Temple's bound for H₈⁷⁺ as a piece of the diamond lattice

Nuclei 1–8, each of charge 1, are fixed at (0,2,1), (1,1,0), (1,3,2), (2,0,1), (2,4,1), (3,1,2), (3,3,0) and (4,2,1), in units of 2/√3. An electron in ℝ³, at distances r₁, …, r₈ from them, has H = −½Δ − 1/r₁ − … − 1/r₈ in atomic units. We enclose its ground energy E from a trial function's mean ⟨H⟩ and variance σ².

Bounds are rounded outwards (lower ones down, upper ones up), and gaps come from the printed numbers. Each basis's ⟨H⟩ and Eckart's numerator are rounded up, and ρ and Eckart's denominator down.

The point group D₂d makes the sites within {1,4,5,8} and {2,3,6,7} equivalent. The distances, which the sums use unrounded, are
site | to 1 | to 2 | to 3 | to 4 | to 5 | to 6 | to 7 | to 8 | others' charge/distance, summed | ⟨H⟩ in its 1s orbital
1 | 0 | 2 | 2 | 3.27 | 3.27 | 3.83 | 3.83 | 4.62 | 2.35 | −2.79
2 | 2 | 0 | 3.27 | 2 | 3.83 | 3.27 | 3.27 | 3.83 | 2.44 | −2.88

The ground state has no node, so the group leaves it unchanged, and all trial functions below are invariant too. If ρ is at most the next level of that symmetry, then ⟨(H−E)(H−ρ)⟩ ≥ 0, so E ≥ ⟨H⟩ − σ²/(ρ − ⟨H⟩) once ⟨H⟩ < ρ. Birman–Schwinger with N Sturmian shells on each of the 8 sites and a bounded tail certifies these floors under the first three such levels:
N | lowest | second | third | time
2 | −5.61 | −5.52 | −4.24 | 40 ms
4 | −3.53 | −2.93 | −2.57 | 40 ms
6 | −3.38 | −2.42 | −2.18 | 90 ms
8 | −3.36 | −2.36 | −2.11 | 0.2 s
12 | −3.35 | −2.35 | −2.10 | 1.2 s
15 | −3.347 | −2.341 | −2.090 | 6.7 s
So take ρ = −2.35.

As a first trial function u, add up
−e^(−0.1rᵢ²) + 7e^(−0.5rᵢ²) + 5e^(−3rᵢ²) for i = 1,4,5,8;
e^(−0.1rᵢ²) + 10e^(−0.5rᵢ²) + 6e^(−3rᵢ²) for i = 2,3,6,7.
With T = −½Δ and V = T − H, normalized u has ⟨T⟩ = 0.488, ⟨V⟩ = 3.694, ‖Tu‖² = 0.949, 2⟨Tu,Vu⟩ = 4.970 and ⟨V²⟩ = 14.772. So ⟨H⟩ is in [−3.206, −3.205] and σ² = ‖Hu‖² − ⟨H⟩² ≈ 0.949 − 4.970 + 14.772 − 10.276, from unrounded integrals, is at most 0.475, which gives E ≥ −3.206 − 0.475/0.855 ≥ −3.77.

Now give each site Gaussians with exponents 0.025×2.5ʲ, j = 0–31 for s, 1–10 for p, 1–6 for d and 2–4 for f, and keep their combinations of that symmetry; the interval integrals take 31 s. Temple uses the Ritz vector, and Lehmann's bound is Temple's maximized over the basis, which grows in j or in angular momentum, whichever gives the smaller σ². The split is the percentage of σ² within 0.12 of a site, from 0.12 to 1.2, and beyond 1.2 (uncertified).
basis | size | ⟨H⟩ | σ² ≤ | split | Temple | Lehmann | its gap/(−E)
s, j≤3 | 8 | −3.178 | 0.538 | 28/47/25 | −3.83 | −3.77 | 18%
sp, j≤3 | 17 | −3.302 | 0.327 | 39/51/10 | −3.65 | −3.56 | 7.7%
sp, j≤6 | 32 | −3.336 | 0.203 | 79/14/7 | −3.55 | −3.49 | 4.6%
sp, j≤10 | 52 | −3.3381 | 0.0570 | 64/11/25 | −3.396 | −3.389 | 1.5%
sp, j≤15 | 62 | −3.3381 | 0.0246 | 17/26/57 | −3.363 | −3.354 | 0.48%
spd, j≤15 | 98 | −3.34479 | 0.00453 | 82/6/12 | −3.3494 | −3.3491 | 0.13%
spd, j≤20 | 108 | −3.344794 | 0.00124 | 34/20/46 | −3.34605 | −3.34577 | 0.029%
spdf, j≤20 | 129 | −3.344936 | 0.000413 | 90/5/5 | −3.34536 | −3.34534 | 0.012%
spdf, j≤25 | 139 | −3.3449363 | 8.07×10⁻⁵ | 50/24/26 | −3.345018 | −3.345010 | 0.0022%
spdf, j≤31 | 151 | −3.3449363 | 4.54×10⁻⁵ | 12/43/45 | −3.344982 | −3.344975 | 0.0012%
In the last row Temple's bound is 4.54×10⁻⁵/0.995 ≈ 4.6×10⁻⁵ under ⟨H⟩, and beats the Sturmian floor −3.347.

Raising the top exponent from 2.3×10⁶ to 2.2×10⁸ divides σ² by 5.1 and lifts Temple's bound by 0.00034, while the unrounded ⟨H⟩ moves by less than 10⁻⁹. A missing cusp costs variance in proportion to (charge × ψ)² at the site. The best ψ has |ψ| = 0.18 at {1,4,5,8} and |ψ| = 0.22 at {2,3,6,7}, which, counting every site, predicts shares of 40% and 60%; within 0.12 of the sites, the row spdf, j≤20 has 40% and 60%. In the row sp, j≤15, Lehmann's vector cuts Temple's error, measured from −3.3449363, 2.0-fold although only 95% of it is the wanted state; 5% is the last row's second Ritz state, at −2.34.

Leaving out some of the 151 functions moves the two unrounded bounds as follows:
left out | ⟨H⟩ rises by | Lehmann falls by
j>10 | 5.5×10⁻⁶ | 0.025
exponents up to 0.0625 | 6.0×10⁻⁷ | 2.4×10⁻⁶
p | 0.0020 | 0.0081
d | 0.0041 | 0.0032
f | 0.00014 | 0.00040
those on {1,4,5,8} | 0.015 | 0.012
those on {2,3,6,7} | 0.025 | 0.077

The second level's floor from N = 2, −5.52, is under E itself and can't serve as ρ. With ρ = −2.93 from N = 4, Temple's last gap would be 0.00011 in place of 4.6×10⁻⁵. Ignoring symmetry, ρ couldn't exceed the first excited level, about −3.014 (uncertified), which would widen the gap at least 3.0-fold. Lehmann's method with two levels under ρ = −2.09 gives E ≥ −3.344967. Its floor for the second level of this symmetry, with the second Ritz value, puts that level in [−2.33849, −2.33775], which is [1.00644, 1.00722] above E. By Eckart's inequality, at most (⟨H⟩ − E)/(ρ − E) ≤ 3.1×10⁻⁵/0.994 ≤ 3.2×10⁻⁵ of the last Ritz vector's squared norm lies outside the true state. Altogether −3.344967 ≤ E ≤ −3.3449363.